Lowest level of an octomino with repulsive and attractive walls

· · A · ·
B C D E F
G · · H ·

In the union of these 8 unit squares, a particle has the energy ∫|∇ψ|² + ∮αψ², so that ∂ψ/∂n + αψ = 0 on the boundary. Here α = −1.5 along the top of BC, the left of A and the top of EF; and α = 2 on every other wall. Bound the lowest eigenvalue λ, in the continuum, and decide its sign. How does λ respond to a change of one wall?

Bounds are rounded outwards (lower ones down, upper ones up). Gaps come from the printed numbers.

A constant ψ gives λ ≤ (2×13 − 1.5×5)/8 = 37/16. Along a straight run of squares, the energy per unit probability is at least the lowest level of an interval with the same length and end coefficients.

direction | runs | length | α at the ends | level ≥
along x | A | 1 | −1.5, 2 | −2.181
along x | BCDEF | 5 | 2, 2 | 0.276
along x | G, H | 1 | 2, 2 | 2.960
along y | AD | 2 | 2, 2 | 1.159
along y | BG, EH | 2 | −1.5, 2 | −2.247
along y | C, F | 1 | −1.5, 2 | −2.181

No square's two runs are cheaper than B's, so slicing gives λ ≥ −1.971.

From above, try a piecewise bilinear ψ with these corner values:

 ·  ·  6  1  ·  ·
 9 20 11  4  8  4
 2  3  3  2  1  1
 0  0  ·  0  0  ·

Summed over A to H, ∫|∇ψ|² = (316 + 1180 + 1140 + 282 + 160 + 190 + 40 + 16)/6 = 554 and ∫ψ² = (1246 + 3166 + 3630 + 1032 + 580 + 532 + 76 + 28)/36 = 1715/6. The integral of ψ² is 1849/3 where α = −1.5 and 85 where α = 2. So λ ≤ −1203/1715 ≤ −0.7014.

Hersch's method gives each shared edge its own number p, and adds p∫ψ² over that edge to the energy on one side and −p∫ψ² on the other, which changes nothing in total. Each square then separates into intervals with these Robin coefficients at their ends (α at walls), and λ is at least the lowest square's level. The table gives each interval's two coefficients and its ground state, with rounded constants and coordinates measured within the square, and adds up the exact levels, each rounded down.

square | x ends: ground state | y ends: ground state | level ≥
A | (−1.5, 2): sinh(1.48(1−x) + 0.95) | (−0.14, 2): sin(0.975(1−y) + 0.45) | −2.181 + 0.949 = −1.232
B | (2, −0.14): sin(0.975x + 0.45) | (2.04, −1.5): sinh(1.47y + 0.91) | 0.949 − 2.176 = −1.227
C | (0.14, 1.07): cos(0.975x − 0.14) | (2, −1.5): sinh(1.48y + 0.95) | 0.949 − 2.181 = −1.232
D | (−1.07, −1.07): cosh(1.61x − 0.80) | (2, 0.14): sin(1.16y + 0.53) | −2.582 + 1.353 = −1.229
E | (1.07, 0.14): cos(0.975x − 0.83) | (2.04, −1.5): sinh(1.47y + 0.91) | 0.949 − 2.176 = −1.227
F | (−0.14, 2): sin(0.975(1−x) + 0.45) | (2, −1.5): sinh(1.48y + 0.95) | 0.949 − 2.181 = −1.232
G | (2, 2): cos(1.72x − 0.86) | (2, −2.04): cosh(2.04y + 2.3) | 2.960 − 4.165 = −1.205
H | (2, 2): cos(1.72x − 0.86) | (2, −2.04): cosh(2.04y + 2.3) | 2.960 − 4.165 = −1.205

Hence λ ≥ −1.232, set by A, C and F. Subdividing tightens this. Each row below uses the optimal p on its grid for the lower bound, and Rayleigh–Ritz with piecewise biquadratic functions for the upper one. The best trial state's kinetic energy is 2.68. Graded parts grow as 1:3:5:… from both ends.

parts per side | numbers p | functions | lower | upper | gap/kinetic energy | time
1 | 7 | 51 | −1.228 | −1.114 | 4.3% | 7 ms
2 equal | 46 | 165 | −1.183 | −1.138 | 1.7% | 20 ms
4 graded | 220 | 585 | −1.158 | −1.145 | 0.49% | 30 ms
8 graded | 952 | 2193 | −1.1500 | −1.1469 | 0.12% | 80 ms
16 graded | 3952 | 8481 | −1.14791 | −1.14714 | 0.029% | 0.3 s

The attraction pulls λ below zero, which the bilinear trial state is the first to prove.

With a single wall changed, the same two methods give these enclosures of λ, for seven of the 14 walls.

wall | α | lower | upper
top of EF | −1.5 → 0 | −1.079 | −1.077
left of A | −1.5 → 0 | −1.028 | −1.025
top of BC | −1.5 → 0 | −0.9538 | −0.9508
left of BG | 2 → 0 | −1.801 | −1.800
bottom of H | 2 → 0 | −1.150 | −1.148
right of H | 2 → 0 | −1.160 | −1.157
top of A | 2 → 0 | −1.413 | −1.411